Three to six bosons with springs and a Coulomb force in two dimensions: energy bounds

N bosons move in the two-dimensional continuum at zero total momentum, with H = Σpᵢ²/2m + Σv(rᵢⱼ) and
v(r) = r² + 20/r.
Units are ħ = m = 1. Bound the ground-state energy E for N = 3 to 6.

Bounds are rounded outwards (lower ones down, upper ones up), with pair levels rounded down, and ⟨h⟩ and its terms up. Percentages come from the printed numbers, and those after ≤ are rounded up.

Pair bounds. E is at least the number of pairs times the lowest level of h = −a∇² + v. Dropping each pair's overall motion gives a = 1/(N − 1); the Hall–Post identity Σ(pᵢ − pⱼ)² = NΣpᵢ² − (Σpᵢ)² drops nothing and gives a = 2/N. From above, exp(−Σrᵢⱼ²/2Ns) gives each pair ⟨h⟩ = a/2s + 2 s + 20 √(π/2)/√s. Percentages are gaps to the best upper bound, relative to the last trial state's ⟨T⟩, which is in the table of moments.

N = 3. With a = 0.5, E ≥ 3 × 15.143 = 45.429 (58%); with a ≈ 0.6667, E ≥ 3 × 15.330 = 45.990 (36%, 0.04 s). At s = 3.43, E ≤ 3 × (0.09719 + 20.39453) = 61.47516; a function of Σrᵢⱼ² reaches 55.08032.

N = 4. With a ≈ 0.3333, E ≥ 6 × 14.920 = 89.520 (132%); with a = 0.5, E ≥ 6 × 15.143 = 90.858 (102%, 0.04 s). At s = 3.42, E ≤ 6 × (0.07310 + 20.39430) = 122.80440; a function of Σrᵢⱼ² reaches 114.60459.

N = 5. With a = 0.25, E ≥ 10 × 14.787 = 147.870 (311%); with a = 0.4, E ≥ 10 × 15.015 = 150.150 (265%, 0.03 s). At s = 3.42, E ≤ 10 × (0.05848 + 20.39430) = 204.52780; a function of Σrᵢⱼ² reaches 194.67022.

N = 6. With a = 0.2, E ≥ 15 × 14.696 = 220.440 (677%); with a ≈ 0.3333, E ≥ 15 × 14.920 = 223.800 (608%, 0.04 s). At s = 3.42, E ≤ 15 × (0.04874 + 20.39430) = 306.64560; a function of Σrᵢⱼ² reaches 295.28217.

Upper bounds from sums of K Gaussians exp(−Σcᵢⱼrᵢⱼ²), symmetrized as needed:
system | K | E ≤ | gap to the best lower bound | time
N = 3 | 1 | 61.476 | 611% | 0.02 s
N = 3 | 4 | 47.471 | 58% | 0.2 s
N = 3 | 12 | 46.898 | 36% | 0.5 s
N = 3 | 32 | 46.897 | 36% | 2.6 s
N = 4 | 1 | 122.805 | 714% | 0.02 s
N = 4 | 4 | 97.432 | 147% | 0.6 s
N = 4 | 10 | 95.738 | 109% | 2.3 s
N = 4 | 24 | 95.415 | 102% | 10 s
N = 5 | 1 | 204.528 | 1098% | 0.02 s
N = 5 | 2 | 184.056 | 685% | 0.6 s
N = 5 | 6 | 167.673 | 354% | 7.2 s
N = 5 | 14 | 163.264 | 265% | 40 s
N = 6 | 1 | 306.646 | 1713% | 0.2 s
N = 6 | 2 | 279.762 | 1157% | 8.8 s
N = 6 | 4 | 266.771 | 889% | 22 s
N = 6 | 7 | 253.185 | 608% | 106 s
Temple's inequality is not used, as it needs ⟨H²⟩, which for this potential and these states diverges.

Uncertified moments, in h's lowest level / in the last trial state:
N | ⟨T⟩ | rms r | R: probability of r < R
3 | 2.094 / 2.534 | 2.311 / 2.344 | 1.6: 0.080 / 0.095; 2.2: 0.459 / 0.448; 3.1: 0.956 / 0.935
4 | 3.634 / 4.477 | 2.291 / 2.355 | 1.7: 0.108 / 0.192; 2.2: 0.467 / 0.489; 3: 0.950 / 0.865
5 | 5.425 / 4.953 | 2.277 / 2.367 | 1.7: 0.100 / 0.267; 2.2: 0.474 / 0.513; 2.9: 0.938 / 0.794
6 | 7.435 / 4.835 | 2.267 / 2.393 | 1.7: 0.092 / 0.306; 2.2: 0.479 / 0.527; 2.9: 0.947 / 0.775
Dividing ⟨h⟩'s excess by h's even-parity gap bounds the chance that a pair is outside that level: (15.6324 − 15.330)/0.581 ≤ 53% for N = 3; for the rest it gives 70% or more.

Results. For N = 3, 45.990 ≤ E ≤ 46.897. For N = 4, 90.858 ≤ E ≤ 95.415. For N = 5, 150.150 ≤ E ≤ 163.264. For N = 6, 223.800 ≤ E ≤ 253.185.